Building the Kantorovich potential of three electrons on 11 sites of a simple cubic lattice

A finite lattice model has three electrons, at most two per site. The sites are A (0,1,0), B (0,0,1), C (1,0,1), D (0,1,1), E (1,1,1), F (0,2,1), G (0,0,2), H (1,0,2), J (0,1,2), K (1,1,2), L (1,1,3). The Coulomb pair energy 36/r is rounded to w = 36, 25, 21, 18, 16, 15, 11 at squared distances r² = 1, 2, 3, 4, 5, 6, 10. A pair on one site has w = 50. The mean occupations are ρ = A 0.2, B 0.3, C 0.3, D 0.4, E 0.3, F 0.2, G 0.3, H 0.3, J 0.3, K 0.3, L 0.1. A plan is a mixture of configurations (lists of occupied sites) with these means, and V is the least mean repulsion of any plan. No quantum state with these occupations has less.

The pair energies are
   A  B  C  D  E  F  G  H  J  K  L
A 50 25 21 36 25 25 16 15 18 16 11
B    50 36 36 25 18 36 25 25 21 15
C       50 25 36 16 25 36 21 25 16
D          50 36 36 25 21 36 25 16
E             50 25 21 25 25 36 18
F                50 16 15 25 21 15
G                   50 36 36 25 21
H                      50 25 36 25
J                         50 36 25
K                            50 36
L                               50

Given any potential u on the sites, call a configuration's repulsion minus its sum of u its net energy. If c is the lowest of the 275 net energies, averaging gives V ≥ c + Σ u_i ρ_i. Start from u = 0. The lowest configuration is CFL, so V ≥ c = 16 + 16 + 15 = 47.

If every lowest configuration has at most k electrons in a set S, but ρ(S) > k, raising u on S by δ gains δ(ρ(S) − k), until a fuller configuration ties. Each step scans many sets for an S with a large gain. It lists the configurations that are lowest, then one that ties with them soonest and its present net energy.
1. S = BCDEGHJK has ρ = 2.5 but gets 1 from CFL. AGK has 2 there, at 57, so δ = 10. Now u = (0, 10, 10, 10, 10, 0, 10, 10, 10, 10, 0), c = 37, V ≥ 62.
2. S = BCDEGHJK has ρ = 2.5 but gets at most 2 from AGK, CDL, CFG, CFL. BEH has 3 there, at 75 − 10 − 10 − 10 = 45, so δ = 8. Now u = (0, 18, 18, 18, 18, 0, 18, 18, 18, 18, 0), c = 21, V ≥ 66.
3. S = ADEF has ρ = 1.1 but gets at most 1 from AGK, BEH, BEJ, BHJ, CDG, CDK, CDL, CFG, CGK, DGK, EHJ. AEG has 2 there, at 62 − 18 − 18 = 26, so δ = 5. Now u = (5, 18, 18, 23, 23, 5, 18, 18, 18, 18, 0), c = 16, V ≥ 66.5.
4. S = ABDF has ρ = 1.1 but gets at most 1 from AEG, AGK, BEH, BEJ, CDG, CDK, CDL, CFG, DGK, EFG, EHJ. BFH has 2 there, at 58 − 18 − 5 − 18 = 17, so δ = 1. Now u = (6, 19, 18, 24, 23, 6, 18, 18, 18, 18, 0), c = 15, V ≥ 66.6.
5. S = ADFJ has ρ = 1.1 but gets at most 1 from AEG, AGK, BEH, BEJ, BFH, CDG, CDK, CDL, CFG, DGK, EFG. AHJ has 2 there, at 58 − 6 − 18 − 18 = 16, so δ = 1. Now u = (7, 19, 18, 25, 23, 7, 18, 18, 19, 18, 0), c = 14, V ≥ 66.7.

No set is short now, yet the lowest configurations still can't be mixed into ρ. Maximizing over all potentials at once, a linear program, gives u = (6, 18.5, 18, 24, 23, 6, 18, 18.5, 18.5, 18, 0), c = 15 and V ≥ 66.75. Its lowest configurations do yield a plan, which attains that bound:
probability | configuration | repulsion | sum of u
0.15 | AHJ | 15 + 18 + 25 = 58 | 43
0.15 | BEJ | 25 + 25 + 25 = 75 | 60
0.15 | CDK | 25 + 25 + 25 = 75 | 60
0.1 | BFH | 18 + 25 + 15 = 58 | 43
0.1 | CDL | 25 + 16 + 16 = 57 | 42
0.1 | DGK | 25 + 25 + 25 = 75 | 60
0.1 | EFG | 25 + 21 + 16 = 62 | 47
0.05 | AGK | 16 + 16 + 25 = 57 | 42
0.05 | BEH | 25 + 25 + 25 = 75 | 60
0.05 | CDG | 25 + 25 + 25 = 75 | 60
Hence V = 0.15·58 + 0.15·75 + 0.15·75 + 0.1·58 + 0.1·57 + 0.1·75 + 0.1·62 + 0.05·57 + 0.05·75 + 0.05·75 = 66.75, which is 63.73 below the mean field, ½Σ_ij w_ij ρ_i ρ_j = 130.48. Relative to that 63.73, the gap was 31% initially, 7.5% after step 1, 0.39% after step 3, 0.24% after step 4 and 0.078% after step 5.

Since c doesn't depend on ρ, the same u is a tangent bound for every other density:
charge moved | tangent bound | exact | an optimal plan
0.1 from E to K | 66.75 − 0.1·5 = 66.25 | 66.25 | 0.15 BEJ + 0.15 BFH + 0.15 CDK + 0.15 DGK + 0.1 AGK + 0.1 AHJ + 0.1 CDL + 0.05 CFG + 0.05 EHJ
0.2 from C to D | 66.75 + 0.2·6 = 67.95 | 69.9 | 0.2 AHJ + 0.2 BFK + 0.2 DEG + 0.1 BEJ + 0.1 CDL + 0.1 DDH + 0.1 DGK
0.2 from K to L | 66.75 − 0.2·18 = 63.15 | 63.3 | 0.2 AHJ + 0.2 CDL + 0.1 BEJ + 0.1 BEL + 0.1 BFH + 0.1 CDG + 0.1 DGK + 0.1 EFG
0.3 from B to H | 66.75 + 0.3·0 = 66.75 | 68 | 0.2 CFG + 0.2 EHJ + 0.1 AGK + 0.1 AHJ + 0.1 CDK + 0.1 DEH + 0.1 DHK + 0.1 DHL